Lower bounds from spin-reflection positivity for a C₁₂H₁₂ non-Kekulé diradical with one square in the Pariser–Parr–Pople model

The molecule is C₁₂H₁₂, with the SMILES [CH2]C=C(C=C)C(=C)C1=CC([CH2])=C1. Its 12 carbons, numbered in that order, have one π orbital each, and the 12 bonds are 1–2–3–4–5, 6–7, 8–9–10–11, 3–6, 6–8, 8–12 and 10–12. The Hamiltonian is H = −t Σ hᵢⱼ + U Σ nᵢ↑nᵢ↓ + Σ Vᵢⱼ(nᵢ − 1)(nⱼ − 1), where hᵢⱼ = Σσ (c†ᵢσ cⱼσ + h.c.) hops along a bond. Here t = 2.4 eV and U = 8 eV. The geometry is idealized as flat, with bonds of 1.4 Å, regular rings, radial bonds from the rings and 120° angles in the chains; 1–2–3–6, 6–3–4–5, 2–3–6–7 and 3–6–8–9 are trans. The last sum has each pair of atoms once. At r Å apart, Vᵢⱼ is the screened form U/(2√(1 + 0.6117r²)) rounded to 0.01 eV, which at the shortest distances gives 2.70 eV at 1.40 Å, 2.17 eV at 1.98 Å and 1.87 eV at 2.42 Å.

E(M) is the lowest energy of this finite lattice model with 12 π electrons and Sᶻ = M, that is, with total spin at least M. We certify these energies and the spin gap.

Bounds are rounded outwards (lower ones down, upper ones up), unless marked ≈. Differences and percentages come from the printed numbers, and errors marked < are rounded up.

Atoms 1, 3, 5, 7, 8 and 10 form one sublattice, against six in the other, and we start from half the difference, M = 0. Exchange particles and holes for the down spins, with a sign on one sublattice. A state becomes a 924×924 matrix W, indexed by the occupations a of six up electrons and b of six down holes. H acts as L(W) = TW + WT + D∘W, where T is the spinless hopping, ∘ multiplies entries, and D(a, b) = ½Σᵢⱼ Vᵢⱼ(aᵢ − bᵢ)(aⱼ − bⱼ) with Vᵢᵢ = 8 eV. Moving one electron from atom 1 to 2 costs D = 8 − 2.7 = 5.3 eV. The matrix V has no eigenvalue below 4.58 eV, so the cross term −a·Vb is minus a Gram matrix.

Replacing a Hermitian W by |W| can't raise that term and changes no other, so some lowest state has W₀ ⪰ 0 (Lieb). If W ≻ 0 and L(W) ⪰ eW, then E(0) tr(W₀W) = tr(W₀L(W)) ≥ e tr(W₀W). This matrix form of Barta's bound needs only 924×924 factorizations for 853,776 amplitudes. The Hückel levels are ±5.6599, ±4.6364, ±2.8784, ±2.4000, ±1.2423 and 0 (twice) eV. W = 1 has L(W) = 2T, so the lowest six give e ≈ 2×(−16.8170) = −33.6340 eV. The best determinant found gives −19.46076 eV and a converged Lanczos vector −21.35587 eV. Errors below are measured from the latter, as shares of the correlation energy between the two, 1.89511 eV.

The matrix exp(−βT) is a projected spin-density-wave state, and multiplying its entries by exp(−gD), a Jastrow factor, keeps it positive (β and g are in 1/eV). With tr W² = 1 and δ = 10⁻⁷ added to the diagonal, the largest e and the Rayleigh quotient bracket E(0) (a dash is below −100):

β | g = 0 | g = 0.02 | g = 0.05 | g = 0.07 | g = 0.1
0.2 | [−24.1, −17.7] | [−24.4, −17.1] | [−25.2, −15.9] | [−25.8, −15.0] | [−26.5, −13.6]
0.4 | [–, −19.8] | [−58, −20.2] | [−22.8, −20.2] | [−22.9, −19.8] | [−23.8, −18.9]
0.5 | [–, −19.7] | [−86, −20.3] | [−27.0, −20.70] | [−22.4, −20.59] | [−23.1, −19.9]
1 | [–, −18.7] | [–, −19.7] | [−54, −20.74] | [−38, −21.04] | [−30.1, −20.99]
2 | [–, −18.2] | [–, −19.2] | [−77, −20.40] | [−61, −20.80] | [−48, −20.89]
5 | [–, −18.0] | [–, −19.1] | [–, −20.2] | [–, −20.70] | [–, −20.83]

The best lower bound here, at β = 0.5 and g = 0.07, errs by 55%, and the best upper bound, at β = 1 and g = 0.07, by 17%. The latter state's own lower bound is worse than that of W = 1. Lanczos vectors grown from W = 1 needn't be positive, so δ is tuned for their lower bounds.

steps | least eigenvalue of W | δ | E(0) ≥ | error | E(0) ≤ | error
4 | −0.03 | 0.1 | −27.17 | 307% | −17.646 | 196%
8 | −0.005 | 0.03 | −23.87 | 133% | −20.893 | 24%
12 | −0.01 | 0.3 | −27.29 | 313% | −21.287 | 3.6%
16 | −0.003 | 0.1 | −26.59 | 276% | −21.3467 | 0.48%
24 | −5×10⁻⁵ | 3×10⁻⁴ | −22.07 | 38% | −21.35576 | 0.0058%
32 | −6×10⁻⁶ | 3×10⁻⁵ | −21.72 | 19% | −21.35587 | <0.0006%

After 98 Lanczos steps, W's eigenvalues begin 0.602, 0.599, 0.176, 0.175 and 0.161, and four of the 924 are below 10⁻⁷. With δ = 10⁻⁹ it proves −21.35588 ≤ E(0) ≤ −21.35587 eV, in 14 s. Other sectors go the same way.

M | size of W | free electrons | E(M) ≥ | E(M) ≤ | E(M) − E(M − 1)
0 | 924 | −33.6340 | −21.3559 | −21.3558 | –
1 | 792 | −33.6340 | −21.2756 | −21.2755 | [0.0802, 0.0804]
2 | 495 | −31.1494 | −19.8145 | −19.8144 | [1.4610, 1.4612]
3 | 220 | −26.3494 | −16.7605 | −16.7604 | [3.0539, 3.0541]
4 | 66 | −20.5926 | −13.1842 | −13.1841 | [3.5762, 3.5764]
5 | 12 | −11.3198 | −7.1699 | −7.1698 | [6.0142, 6.0144]
6 | 1 | 0.0000 | 0.0000 | 0.0000 | [7.1698, 7.1699]

So the ground state is a singlet, and the lowest state of higher spin is 0.0802 to 0.0804 eV above it, against 0.0000 eV for free electrons.